The critical coupling of a well with an algebraic tail in two dimensions

(a) A particle in two dimensions has H = p² − λv, with ħ = 1, v = y³(1 + y/2) and y = 1/(1 + r²). Enclose the coupling λ₁ above which it has a negative level with angular momentum ℓ = 2.
(b) As in (a), with ℓ = 3.

Bounds are rounded outwards (lower ones down, upper ones up). Gaps and percentages come from the rounded numbers as printed.

(a) Writing ψ = r²e^(2iθ)f(r) makes f a radial function in 6 dimensions, with ∇²f = f″ + 5f′/r and weight r⁵. Below, f, g, h and both sides of the rule for −∇² carry an unwritten factor y², which gives the zero-energy decay. Let G invert f ↦ −∇²f; here −∇² takes yⁿ to (4n + 8)[(n + 3)yⁿ⁺² − nyⁿ⁺¹]. Then 1/λ₁ is the top eigenvalue of the positive Birman–Schwinger operator K = Gv. The trace of K is ∫rv dr/4 = 1/12, so λ₁ ≥ 12.

For f > 0 and g = Kf, −∇²g = vf, so Barta's inequality and the Rayleigh quotient of g give inf f/g ≤ λ₁ ≤ ∫vfg/∫vg². Integrals use ∫yⁿ⁺¹/∫yⁿ = (n + 1)/(n + 4) with that factor squared and the weight, in units of ∫y².

With f = 1, vf = y³ + y⁴/2 and g = (1/160)h, where h = 2 + 4y + y².
  (2 + 4y + y²)(f/g − 160/7) = 800/7 − 640y/7 − 160y²/7 = (1 − y)(800/7 + 160y/7) ≥ 0
  ∫vfh = 1 + 10/7 + 15/28 + 5/84 = 127/42
  ∫vh² = 2 + 36/7 + 5 + 15/7 + 5/12 + 1/33 = 13613/924
So λ₁ ≥ 160/7 > 22.8 and λ₁ ≤ 160·(127/42)/(13613/924) < 32.9.

So 22.8 ≤ λ₁ ≤ 32.9, a gap of 32% of λ₁ itself. Numerically (uncertified) λ₁ ≈ 32.00. On the same scale the lower bounds 12.0 and 22.8 miss it by 63% and 29%, and the upper by 2.8%.

(b) Writing ψ = r³e^(3iθ)f(r) makes f a radial function in 8 dimensions, with ∇²f = f″ + 7f′/r and weight r⁷. Below, f, g, h and both sides of the rule for −∇² carry an unwritten factor y³, which gives the zero-energy decay. Let G invert f ↦ −∇²f; here −∇² takes yⁿ to (4n + 12)[(n + 4)yⁿ⁺² − nyⁿ⁺¹]. The trace of K is ∫rv dr/6 = 1/18, so λ₁ ≥ 18.

Integrals use ∫yⁿ⁺¹/∫yⁿ = (n + 2)/(n + 6) with that factor squared and the weight, in units of ∫y².

With f = 1, vf = y³ + y⁴/2 and g = (1/1440)h, where h = 7 + 21y + 6y².
  (7 + 21y + 6y²)(f/g − 127/3) = 3431/3 − 889y − 254y² = (1 − y)(1143 + 254y) + 2/3 ≥ 0
  ∫vfh = 7/2 + 245/36 + 11/4 + 7/22 = 1324/99
  ∫vh² = 49/2 + 3185/36 + 112 + 2401/44 + 126/11 + 126/143 = 68299/234
So λ₁ ≥ 127/3 > 42.3 and λ₁ ≤ 1440·(1324/99)/(68299/234) < 66.0.

So 42.3 ≤ λ₁ ≤ 66.0, a gap of 38% of λ₁ itself. Numerically (uncertified) λ₁ ≈ 63.06. On the same scale the lower bounds 18.0 and 42.3 miss it by 71% and 33%, and the upper by 4.7%.